Exactly solvable pieces for the spin-1/2 Heisenberg model on the stacked Shastry–Sutherland lattice, J = (1, 1, 1)

Spins 1/2 sit on the infinite stacked Shastry–Sutherland lattice (identical layers directly above each other). Its 3D cell has four sites (A1 to A4), and A3(0,−1,0) is A3 shifted by (0,−1,0) cells. Each cell's 14 bonds form three symmetry classes:
class 1, J₁ = 1: A1–A3, A1–A3(0,−1,0), A1–A4, A1–A4(1,0,0), A2–A3, A2–A3(−1,0,0), A2–A4, A2–A4(0,1,0) (in a layer, making sheets)
class 2, J₂ = 1: A1–A2, A3–A4(1,1,0) (in a layer, making dimers)
class 3, J₃ = 1: A1–A1(0,0,1), A2–A2(0,0,1), A3–A3(0,0,1), A4–A4(0,0,1) (between layers, making chains)
H = Σ J Sᵢ·Sⱼ counts each bond once, with ħ = 1. Bound the ground-state energy per site, e.

Decimal bounds are rounded outwards (lower ones down, upper ones up). Gaps and percentages come from the printed numbers.

Let cₖ be the mean of ⟨S·S⟩ over class k. The classes have 2, 1/2 and 1 bonds per site, so e = 2c₁ + (1/2)c₂ + c₃. An operator inequality on a small piece, averaged over its symmetry copies, constrains c₁, c₂ and c₃ in any state. Minimizing e under such constraints gives a lower bound. A piece's sites are numbered as listed, and a sum of spins shares its letter with its quantum number.

Single bonds allow −3/4 ≤ c₁, c₂, c₃ ≤ 1/4, so e ≥ −21/8, with the optimum c = (−3/4, −3/4, −3/4).

Stars.
(a) On the seven-arm star {A1, A2, A3, A4, A1(0,0,1), A1(0,0,−1), A3(0,−1,0), A4(1,0,0)}, K = S₂+…+S₈ and T = S₁+K give S₁·K = (1/2)T(T+1) − (1/2)K(K+1) − 3/8, with minimum −9/4 at (K, T) = (7/2, 3) (next −7/4 at (5/2, 2), then −5/4 at (3/2, 1)). Its bonds 1–3, 1–4, 1–7, 1–8 (class 1), 1–2 (class 2) and 1–5, 1–6 (class 3) give 4c₁ + c₂ + 2c₃ ≥ −9/4, which the last optimum's −21/4 violates.
By (a), e = (1/2)(4c₁ + c₂ + 2c₃) ≥ −9/8, now at c = (−3/8, −1/4, −1/4).

Simplices.
(b) On the triangle {A1, A2, A4}, T = S₁+S₂+S₃ gives S₁·S₂ + S₁·S₃ + S₂·S₃ = (1/2)T(T+1) − 9/8, with minimum −3/4 at T = 1/2 (next 3/4 at 3/2). Its bonds 1–3, 2–3 (class 1) and 1–2 (class 2) give 2c₁ + c₂ ≥ −3/4, which the last optimum's −1 violates.
They gain nothing, as c = (−1/4, −1/4, −1/2) has the same energy and satisfies the earlier ones and the one inequality kept for these pieces.

Complete multipartite pieces gain nothing, as c = (−1/4, −1/4, −1/2) still satisfies all 3 inequalities kept for these pieces, which aren't listed here.

Pieces with weighted inner bonds.
(c) On the 5-site piece {A1, A1(0,0,1), A1(0,0,−1), A3(0,−1,0), A4(1,0,0)}, K = S₄+S₅, L = S₂+S₃+K and T = S₁+L give 2S₁·L + S₄·S₅ = T(T+1) − L(L+1) + (1/2)K(K+1) − 3/2, with minimum −11/4 at (K, L, T) = (0, 1, 1/2) and (1, 2, 3/2) (next −7/4 at (1, 1, 1/2)). Its bonds 1–4, 1–5 (class 1), 4–5 (class 2) and 1–2, 1–3 (class 3), counted with their weights, give 4c₁ + c₂ + 4c₃ ≥ −11/4, which the last optimum's −13/4 violates.
(d) On the 7-site piece {A1, A3, A4, A1(0,0,1), A1(0,0,−1), A3(0,−1,0), A4(1,0,0)}, K = S₆+S₇, L = S₂+S₃+S₄+S₅+K and T = S₁+L give 2S₁·L + S₆·S₇ = T(T+1) − L(L+1) + (1/2)K(K+1) − 3/2, with minimum −15/4 at (K, L, T) = (0, 2, 3/2) and (1, 3, 5/2) (next −11/4 at (0, 1, 1/2) and (1, 2, 3/2)). Its bonds 1–2, 1–3, 1–6, 1–7 (class 1), 6–7 (class 2) and 1–4, 1–5 (class 3), counted with their weights, give 8c₁ + c₂ + 4c₃ ≥ −15/4, which the last optimum's −17/4 violates.
(e) On the 8-site piece {A1, A1(0,0,1), A1(0,0,−1), A3(0,−1,0), A4(1,0,0), A2, A3, A4}, K = S₄+S₅, L = S₇+S₈, M = S₆+L, N = S₂+S₃+K+M and T = S₁+N give 6S₁·N + 2S₆·L + 3S₄·S₅ = 3T(T+1) − 3N(N+1) + M(M+1) − L(L+1) + (3/2)K(K+1) − 21/4, with minimum −47/4 at (K, L, M, N, T) = (0, 1, 1/2, 3/2, 1), (0, 1, 3/2, 5/2, 2), (1, 1, 1/2, 5/2, 2) and (1, 1, 3/2, 7/2, 3) (next −39/4 at (0, 0, 1/2, 3/2, 1) and (1, 0, 1/2, 5/2, 2)). Its bonds 1–4, 1–5, 1–7, 1–8, 6–7, 6–8 (class 1), 1–6, 4–5 (class 2) and 1–2, 1–3 (class 3), counted with their weights, give 28c₁ + 9c₂ + 12c₃ ≥ −47/4, which the last optimum's −61/4 violates.
By (c), (d) and (e), e = (1/24)(4c₁ + c₂ + 4c₃) + (1/12)(8c₁ + c₂ + 4c₃) + (1/24)(28c₁ + 9c₂ + 12c₃) ≥ −11/96 − 5/16 − 47/96 = −11/12, now at c = (−1/4, 1/12, −11/24).

Trial states give upper bounds.
Put A3 and A4 down and A1 and A2 up, reversing with each step along the third axis. Then 8 of 8, 0 of 2 and 4 of 4 bonds are antiparallel, so c = (−1/4, 1/4, −1/4) and e ≤ −5/8 = −0.625.
On each antiparallel bond, with i up and j down, now apply exp(−2iθ SˣᵢSʸⱼ), and write s = sin θ, u = cos θ. These gates commute, and a partner of spin S shortens a site's mean spin by u^(2S). Summing 2S over a site's partners gives m = 6. With g = uᵐ⁻¹, a gated bond's ⟨S·S⟩ is multiplied by gᵢgⱼ + s(gᵢ + gⱼ), and any other's by u^(2S) for each partner that its ends don't share:
  c₁ = −(1/4)u¹⁰ − (1/2)su⁵
  c₂ = (1/4)u⁸
  c₃ = −(1/4)u¹⁰ − (1/2)su⁵
At s = 0.2, c ≈ (−0.29414, 0.21234, −0.29414) and e ≤ −0.7762.

Each row keeps the pieces above it, except in the last column. Gaps run from the exact fractions above to the −0.7762 of the gated state, relative to its magnitude.
pieces added | inequalities kept for these pieces (the strongest for each left side) | e ≥ | gap | e ≥ from these and single bonds
single bonds | 6 | −2.6250 | 238% | −2.6250
stars | 16 | −1.1250 | 45% | −1.1250
simplices | 1 | −1.1250 | 45% | −1.6250
complete multipartite pieces | 3 | −1.1250 | 45% | −1.7500
pieces with weighted inner bonds | 57 | −0.9167 | 18% | −0.9167
The last column also rests on:
  4c₁ ≥ −2, from equal weights on the square {A1, A2, A3, A4} (opposite corners first)
  2c₂ + 2c₃ ≥ −2, from equal weights on the square {A1, A2(0,0,1), A2, A1(0,0,1)} (opposite corners first)
  2c₁ + 2c₃ ≥ −2, from equal weights on the square {A1, A3(0,0,1), A3, A1(0,0,1)} (opposite corners first)
  for simplices, e = (1/2)(−c₂) + c₃ + (2c₁ + c₂) ≥ −1/8 − 3/4 − 3/4 = −13/8
  for complete multipartite pieces, e = (3/8)(4c₁) + (1/4)(2c₂ + 2c₃) + (1/4)(2c₁ + 2c₃) ≥ −3/4 − 1/2 − 1/2 = −7/4
Of the inequalities kept in all rows together, 69 aren't printed above, as no bound in the table needs them.

So −0.9167 ≤ e ≤ −0.7762. The gated state leaves slack 0.6092 in (c), 0.4327 in (d) and 1.8955 in (e). Multiplied by 1/24, 1/12 and 1/24, that is 18%, 26% and 56% of the gap of 0.1405. With e ≤ −0.7762, single bonds and the lettered inequalities force −0.500 ≤ c₁ ≤ 0.099; −0.599 ≤ c₃ ≤ 0.099.

Varying J₂ alone also uses:
  3c₁ + 2c₂ + 4c₃ ≥ −11/4, from weights 2 (1–2, 1–3, 1–4, 1–5) and 1 (4–5) on the 5-site piece {A1, A1(0,0,1), A1(0,0,−1), A2, A3}
The bound is then a broken line:
J₂ | optimal c | e ≥
0 to 1/2 | (−3/8, 1/4, −1/4) | −1 + (1/8)J₂
1/2 to 5/4 | (−1/4, 1/12, −11/24) | −23/24 + (1/24)J₂
5/4 to 53/38 | (−7/44, −7/44, −43/88) | −71/88 − (7/88)J₂
53/38 to 2 | (−5/52, −29/52, −35/104) | −55/104 − (29/104)J₂